Moment hierarchy for a compass–Heisenberg-type model on a bond-depleted pyrochlore lattice, K = (−1, −1), J = −0.1

Spins 1/2 with Pauli matrices σ = (X, Y, Z) sit on an infinite pyrochlore lattice with 1/6 of its bonds removed. Its 3D cell has four sites (A1, A2, B1, B2), and B1(1,0,0) is B1 shifted by (1,0,0) cells. Each cell's ten bonds form two symmetry classes:
class 1, K₁ = −1: x-bonds A1–B1(1,0,0), A1–B2, A2–B1(1,0,1), A2–B2; y-bonds A1–B1, A1–B2(0,1,0), A2–B1, A2–B2(0,1,1) (making a connected net)
class 2, K₂ = −1: z-bonds A1–A2, A1–A2(0,0,−1) (making chains)
H = Σ K σᵞᵢσᵞⱼ + J Σ σᵢ·σⱼ counts each bond once, with J = −0.1. Here γ is the bond's own axis. Bound the ground-state energy per site, e.

Bounds and proved ranges are rounded outwards (lower ends down, upper ends up). Gaps and percentages come from the printed numbers.

Let k₁, k₂ be the means of ⟨σᵞσᵞ⟩ over each class and c₁, c₂ those of ⟨σ·σ⟩ over each class. Then e = −2k₁ − 0.5 k₂ − 0.2 c₁ − 0.05 c₂. A symmetry that permutes the bonds' axes permutes X, Y and Z with them, by a rotation that includes time reversal if the permutation is odd. One bond is diagonal in Bell states, with levels 1.3, 0.9, −1.1, −1.1. Term by term, e ≥ −(5/2) × 1.1 = −2.7500.

Any state bounds e from above. These repeat a unit along the given cell vectors, perhaps with commuting or disjoint gates on top, so that interval arithmetic can evaluate them on the infinite lattice.
optimized unit | repeated by | e ≤
four unentangled spins | (1,0,0) (0,1,0) (0,0,1) | −1.25 + 10⁻⁶
four spins with 10 commuting gates exp(−iθSᶻSᶻ), one a bond, in local axes | (1,0,0) (0,1,0) (0,0,1) | −1.3906
one 16-site cluster | (1,0,2) (1,0,0) (1,−2,0) | −1.3592
one 16-site cluster joined by four 4-site gates | (1,0,2) (1,0,0) (1,−2,0) | −1.3956

The matrix ⟨P†Q⟩ over any list of operators is positive semidefinite in every state. A ground state averaged over symmetries keeps its energy, so entries can be equated under translations and 8 point operations, and many vanish or coincide by spin symmetries and time reversal. Optimizing over the remaining entries, or moments, is a semidefinite program, whose dual certificate is verified in interval arithmetic. Lists are centred on A1 and B1, with 1 included, and reach is the sum of an operator's sites' distances from the centre, in bonds. For example, with A1, B2, B1, A2 as sites 0 to 3, the matrix's real part includes
P \ Q | X₀ | X₁ | X₂ | iZ₀Y₂ | iZ₀Y₃
X₀ | 1 | k₁ | ⟨X₀X₂⟩ | k₁ | ⟨Y₀Y₃⟩
X₁ | k₁ | 1 | ⟨X₁X₂⟩ | 0 | 0
X₂ | ⟨X₀X₂⟩ | ⟨X₁X₂⟩ | 1 | −⟨Z₀Z₂⟩ | 0
iZ₀Y₂ | k₁ | 0 | −⟨Z₀Z₂⟩ | 1 | k₁
iZ₀Y₃ | ⟨Y₀Y₃⟩ | 0 | 0 | k₁ | 1

rung | operators added (how many at each centre) | moments | e ≥ | relative gap to −1.3956 | uncertified k₁, k₂, c₁, c₂ | seconds
1 | X, Y, Z to reach 1 (21+15); H's own bond strings to reach 1 (18+12) | 21 | −1.5745 | 13% | 0.55, 0.52, 0.77, 0.99 | <0.1
2 | X, Y, Z to reach 2 (63+57); H's own bond strings to reach 2 (30+18) | 174 | −1.5729 | 13% | 0.55, 0.53, 0.76, 1.00 | <0.1
3 | other Pauli strings on bonds to reach 1 (36+24) | 174 | −1.4868 | 6.5% | 0.55, 0.34, 0.84, 0.95 | <0.1
4 | products of spins two steps apart to reach 2 (225+162) | 1321 | −1.4647 | 5.0% | 0.56, 0.27, 0.83, 0.92 | 1
5 | other Pauli strings on bonds to reach 4 (192+180); three-spin products to reach 2 (405+162) | 3713 | −1.4422 | 3.3% | 0.55, 0.28, 0.81, 0.94 | 17
Three-spin products live on connected triples.

Starting from rung 4's −1.4647, each group of operators is either dropped or extended by one shell, and the extensions' gains were used to choose rung 5:
operators | e ≥ if dropped | next reach (how many) | moments | e ≥ if extended
X, Y, Z | −1.4647 | 3 (177+147) | 1537 | −1.4527
H's own bond strings | −1.4647 | 3 (72+66) | 2297 | −1.4647
other Pauli strings on bonds | −1.4647 | 2 (60+36) | 1453 | −1.4631
products of spins two steps apart | −1.4868 | not run | – | –
three-spin products | absent | 2 (405+162) | 1453 | −1.4565
Dropping products of spins two steps apart costs most, 0.0221 or 32% of that rung's gap. Of the extensions that were run, that of X, Y, Z gains most, 0.012 or 17% of that rung's gap. Adding other Pauli strings on bonds gained 0.0861 at first, but none of that is lost by dropping them now.

Rung 5 raises the −2.7500 found by hand to −1.4422, with a separate certificate that isn't printed. So −1.4422 ≤ e ≤ −1.3956, which is 0.1456 to 0.1922 below the unentangled state's −1.25. Diagonalizing 16 sites with periods (1,1,1) (1,−1,1) (1,−1,−1) gives an uncertified −1.4030. Minimizing and maximizing a mean under rung 4 and e ≤ −1.3956 bounds it too.
symmetry-averaged mean | rung 5, uncertified | best trial state | proved range
k₁ | 0.548 | 0.544 | 0.456 to 0.602
k₂ | 0.277 | 0.163 | −0.059 to 0.574
c₁ | 0.806 | 0.896 | not run
c₂ | 0.938 | 0.937 | ≥ 0.659

At other values of J, rung 4 and a state with commuting gates, its repeating unit and angles chosen afresh for each row, give these bounds, beside the rung's uncertified means:
J | e ≥ | e ≤ | relative gap | k₁ | k₂ | c₁ | c₂
−0.7 | −2.8685 | −2.8210 | 1.7% | 0.57 | 0.07 | 0.97 | 0.98
−0.5 | −2.3860 | −2.3351 | 2.2% | 0.57 | 0.10 | 0.95 | 0.97
−0.3 | −1.9130 | −1.8562 | 3.1% | 0.57 | 0.15 | 0.92 | 0.95
0.1 | −1.1534 | −1.0818 | 6.6% | 0.54 | 0.35 | 0.29 | 0.90
0.3 | −1.0220 | −0.9948 | 2.7% | 0.25 | 0.82 | −0.43 | 0.94
0.7 | −1.5862 | −1.5788 | 0.47% | −0.09 | 0.97 | −1.16 | 0.97